CH₃ torsion in methylthiirane: the A–E splitting

The CH₃ group of methylthiirane (SMILES CC1CS1) turns about its C–C bond. In cm⁻¹, on 2π-periodic functions,

H = −5.58 d²/dφ² + V, V = 1167(1 − cos 3φ)/2 − 2(1 − cos 6φ)/2.

V was fitted to MP2/def2-TZVP energies along a relaxed scan, and F = 5.58 comes from the reduced moment of inertia; the rounded numbers define H.

H mixes the waves exp(imφ) only within a class of m modulo 3. Let E_A and E_E be the lowest levels for m ≡ 0 and m ≡ 1, and bound δ = E_E − E_A. All claims are about this model, not about experiment.

Bounds, including derived ones, are rounded outwards (lower ones down, upper ones up). Widths, ratios and the difference of two Ritz values come from the printed numbers.

With c = cos 3φ, V = 581.5 − 583.5c + 2c² ≥ 0. The positive function exp(bc) has local energy Hψ/ψ = V + 50.22(bc − b²(1 − c²)). At b = 2.27 that is 322.7214 − 469.5006c + 260.7786c², least at c = 0.900, so by Barta's inequality both levels are at least 111.40.

In plane waves the diagonal is 5.58m² + 582.5, and m is coupled to m ± 3 by −291.75 and to m ± 6 by 0.5. For E_E keep the 5 waves m = −5, −2, 1, 4, 7, whose diagonal entries are 722, 604.82, 588.08, 671.78, 855.92. The lowest eigenvector of this block is about (0.274, 0.556, 0.631, 0.433, 0.174), and gives E_E ≤ 130.8.

Since V ≥ 0 and E_E ≤ 130.8, on the omitted waves H − E_E is at least the diagonal matrix 5.58m² − 130.8, which is 226.32 at m = −8, 427.2 at m = 10, 544.38 at m = −11 and 812.22 at m = 13, and larger beyond. Eliminating them (a Schur complement) therefore takes at most Σₘ H_am H_mb/(5.58m² − 130.8) from the block, as a matrix in a and b. The corners lose 291.75²/226.32 + 0.5²/544.38 = 376.10 at m = −5 and 291.75²/427.2 + 0.5²/812.22 = 199.25 at m = 7; the off-diagonal entries beside them lose −0.645 and −0.341, and the diagonal loses 0.00110 at m = −2 and 0.000585 at m = 4. With 61.4 subtracted from its diagonal, the lowered block has the positive pivots 284.5, 245.6, 181.3, 142.7, 3.5. So E_E ≥ 61.4.

Keeping more waves of least |m| in each class gives (fewer than 3 do not bound δ, and are left out):

waves | E_A | E_E | δ | width/final δ | time
3 | [−12720, 195] | ≤ 198.9 | no bound | – | 4 ms
5 | [90.4, 128.7] | [61.4, 130.8] | [−68, 41] | 1.0×10⁷ | 20 ms
7 | [116.5, 118.5] | [115.9, 118.8] | [−2.6, 2.3] | 470000 | 20 ms
9 | [117.441, 117.503] | [117.42, 117.54] | [−0.09, 0.10] | 18000 | 40 ms
11 | [117.4621, 117.4634] | [117.4617, 117.4644] | [−0.0017, 0.0023] | 380 | 60 ms
13 | [117.462470, 117.462486] | [117.462476, 117.462512] | [−1.0×10⁻⁵, 4.2×10⁻⁵] | 5.0 | 70 ms
15 | [117.46247337, 117.46247349] | [117.46248374, 117.46248405] | [1.025×10⁻⁵, 1.068×10⁻⁵] | 0.041 | 100 ms
17 | [117.46247339554, 117.46247339607] | [117.4624837940, 117.4624837957] | [1.03979×10⁻⁵, 1.04002×10⁻⁵] | 0.00022 | 100 ms
19 | [117.46247339561, 117.46247339562] | [117.46248379425, 117.46248379427] | [1.039863×10⁻⁵, 1.039866×10⁻⁵] | 2.9×10⁻⁶ | 200 ms

With 3 waves the omitted floor, 139.5 at |m| = 5, is not above the rounded upper bound 198.9, so E_E has no Schur bound. Barta's bound misses E_A by 6.1, or 590000 times δ, and the Schur bound overtakes it with 7 waves. The two levels' brackets separate with 15 waves. The difference of two Ritz values is no bound: with 13 waves it is 2.6×10⁻⁵. For methylthiirane the splitting is 311.74 to 311.75 kHz, 1.86×10⁻⁶ of the free rotor's value 5.58 cm⁻¹.

Changing one thing at a time:

change | waves | E_A | δ | lower end/1.039863×10⁻⁵
CD₃ (F = 2.95) | 23 | [86.049, 86.050] | [6.517×10⁻⁹, 6.518×10⁻⁹] | 0.000627
CT₃ (F = 2.08) | 27 | [72.482, 72.483] | [3.822×10⁻¹¹, 3.823×10⁻¹¹] | 3.68×10⁻⁶
cos 6φ term dropped | 19 | [117.81, 117.82] | [1.02483×10⁻⁵, 1.02484×10⁻⁵] | 0.986
coefficient 1167 lowered to 990 | 17 | [107.87, 107.88] | [4.197×10⁻⁵, 4.198×10⁻⁵] | 4.04
coefficient 1167 raised to 1300 | 19 | [124.19, 124.20] | [3.879×10⁻⁶, 3.880×10⁻⁶] | 0.373

Without the term in cos 6φ H is Mathieu's operator with q = 1167/50.22 ≈ 23.2378. The deep-well formula 301.32·√(2/π)·q^(3/4)·exp(−4√q) gives 1.075×10⁻⁵, which is 1.05 times the certified 1.02483×10⁻⁵.

Gaps and ratios use the printed bounds unless stated. Intermediate decimals and uncertified values are each rounded from full precision. The final splitting is the row with 19 waves.